A sum of squares for two coupled anharmonic coordinates

(a) A particle in two dimensions has H = −∇² + V with V = x⁴/2 + 9y⁴ − x²y − y² (ħ²/2m = 1). E₀ is its lowest energy. Enclose E₀ between a sum of squares and a Gaussian.
(b) As in (a), with V = x⁴/2 + 9y⁴ − x²y − 2y².
(c) As in (a), with V = x⁴/2 + 9y⁴ − x²y − 4y².

Bounds are rounded outwards (lower ones down, upper ones up). Gaps and percentages come from the rounded numbers as printed.

(a) For any real vector field W, H = ΣAᵢ†Aᵢ + U with Aᵢ = ∂ᵢ + Wᵢ and U = V + div W − |W|². So E₀ ≥ min U.

W = (x, y) has div W = 2 and |W|² = x² + y², so
  U = x⁴/2 + 9y⁴ − x²y − x² − 2y² + 2
    = (1/2)(x² − y − 1)² + 9(y² − 1/6)² + (1/2)(y − 1)² + 3/4
and E₀ ≥ 3/4 = 0.75.

W = (x/2, 2y) has div W = 5/2 and |W|² = x²/4 + 4y², so
  U = x⁴/2 + 9y⁴ − x²y − x²/4 − 5y² + 5/2
    = (1/2)(x² − y − 1/4)² + 9(y² − 1/3)² + (1/2)(y − 1/4)² + 23/16
and E₀ ≥ 23/16 > 1.43.

W = (4x/5, 8y/5 − 1/5) has div W = 12/5 and |W|² = 16x²/25 + 64y²/25 − 16y/25 + 1/25, so
  U = x⁴/2 + 9y⁴ − x²y − 16x²/25 − 89y²/25 + 16y/25 + 59/25
    = (1/2)(x² − y − 16/25)² + 9(y² − 52/225)² + y²/10 + 9419/5625
and E₀ ≥ 9419/5625 > 1.67.

W = (3x/4, 2y − x²/4) has div W = 11/4 and |W|² = x⁴/16 − x²y + 9x²/16 + 4y², so
  U = 7x⁴/16 + 9y⁴ − 9x²/16 − 5y² + 11/4
    = (7/16)(x² − 9/14)² + 9(y² − 5/18)² + 7559/4032
and E₀ ≥ 7559/4032 > 1.87.

Upper bound. Let ψ² be Gaussian with variances (α, β) and mean (0, y₀), so that its kinetic energy is 1/(4α) + 1/(4β). Here ⟨V⟩ = 3α²/2 + 9y₀⁴ + 54y₀²β + 27β² − y₀α − y₀² − β. With α = 1/2, β = 1/6 and y₀ = 0, E₀ ≤ (1/2 + 3/2) + (3/8 + 3/4 − 1/6) = 71/24 < 2.96.

So 1.87 ≤ E₀ ≤ 2.96, a gap of 37% of the zero-point energy (2.92). Numerically (uncertified) E₀ ≈ 2.856. On the same scale the lower bounds 0.75, 1.43, 1.67 and 1.87 miss it by 72%, 49%, 41% and 34%, and the upper by 3.6%.

(b) W = (x, y) has div W = 2 and |W|² = x² + y², so
  U = x⁴/2 + 9y⁴ − x²y − x² − 3y² + 2
    = (1/2)(x² − y² − 5/4)² + (17/2)(y² − 1/4)² + (xy − x/2)² + 11/16
and E₀ ≥ 11/16 > 0.68.

W = (x/2, 3y/2) has div W = 2 and |W|² = x²/4 + 9y²/4, so
  U = x⁴/2 + 9y⁴ − x²y − x²/4 − 17y²/4 + 2
    = (1/2)(x² − y − 1/4)² + 9(y² − 7/24)² + (1/2)(y − 1/4)² + 75/64
and E₀ ≥ 75/64 > 1.17.

W = (2x/3, 5y/3 − 1/6) has div W = 7/3 and |W|² = 4x²/9 + 25y²/9 − 5y/9 + 1/36, so
  U = x⁴/2 + 9y⁴ − x²y − 4x²/9 − 43y²/9 + 5y/9 + 83/36
    = (1/2)(x² − y − 4/9)² + 9(y² − 49/162)² + (1/6)(y + 1/3)² + 995/729
and E₀ ≥ 995/729 > 1.36.

W = (3x/4, 2y − x²/4) has div W = 11/4 and |W|² = x⁴/16 − x²y + 9x²/16 + 4y², so
  U = 7x⁴/16 + 9y⁴ − 9x²/16 − 6y² + 11/4
    = (7/16)(x² − 9/14)² + 9(y² − 1/3)² + 703/448
and E₀ ≥ 703/448 > 1.56.

Upper bound. Here ⟨V⟩ = 3α²/2 + 9y₀⁴ + 54y₀²β + 27β² − y₀α − 2y₀² − 2β. With α = 2/5, β = 1/5 and y₀ = 0, E₀ ≤ (5/8 + 5/4) + (6/25 + 27/25 − 2/5) = 559/200 < 2.80.

So 1.56 ≤ E₀ ≤ 2.80, a gap of 44% of the zero-point energy (2.84). Numerically (uncertified) E₀ ≈ 2.668. On the same scale the lower bounds 0.68, 1.17, 1.36 and 1.56 miss it by 70%, 53%, 46% and 39%, and the upper by 4.6%.

(c) W = (x/2, y/2) has div W = 1 and |W|² = x²/4 + y²/4, so
  U = x⁴/2 + 9y⁴ − x²y − x²/4 − 17y²/4 + 1
    = (1/2)(x² − y − 1/4)² + 9(y² − 7/24)² + (1/2)(y − 1/4)² + 11/64
and E₀ ≥ 11/64 > 0.17.

W = (x/2, 3y/2) has div W = 2 and |W|² = x²/4 + 9y²/4, so
  U = x⁴/2 + 9y⁴ − x²y − x²/4 − 25y²/4 + 2
    = (1/2)(x² − y − 1/4)² + 9(y² − 29/72)² + (1/2)(y − 1/4)² + 275/576
and E₀ ≥ 275/576 > 0.47.

W = (2x/3, 4y/3 − 1/6) has div W = 2 and |W|² = 4x²/9 + 16y²/9 − 4y/9 + 1/36, so
  U = x⁴/2 + 9y⁴ − x²y − 4x²/9 − 52y²/9 + 4y/9 + 71/36
    = (1/2)(x² − y − 4/9)² + 9(y² − 29/81)² + y²/6 + 2099/2916
and E₀ ≥ 2099/2916 > 0.71.

W = (2x/3, 4y/3 − x²/3) has div W = 2 and |W|² = x⁴/9 − 8x²y/9 + 4x²/9 + 16y²/9, so
  U = 7x⁴/18 + 9y⁴ − x²y/9 − 4x²/9 − 52y²/9 + 2
    = (7/18)(x² − y/7 − 4/7)² + 9(y² − 107/324)² + (10/63)(y − 1/5)² + 51619/58320
and E₀ ≥ 51619/58320 > 0.88.

Upper bound. Here ⟨V⟩ = 3α²/2 + 9y₀⁴ + 54y₀²β + 27β² − y₀α − 4y₀² − 4β. With α = 2/5, β = 1/5 and y₀ = 0, E₀ ≤ (5/8 + 5/4) + (6/25 + 27/25 − 4/5) = 479/200 < 2.40.

So 0.88 ≤ E₀ ≤ 2.40, a gap of 54% of the zero-point energy (2.82). Numerically (uncertified) E₀ ≈ 2.262. On the same scale the lower bounds 0.17, 0.47, 0.71 and 0.88 miss it by 74%, 64%, 55% and 49%, and the upper by 4.9%.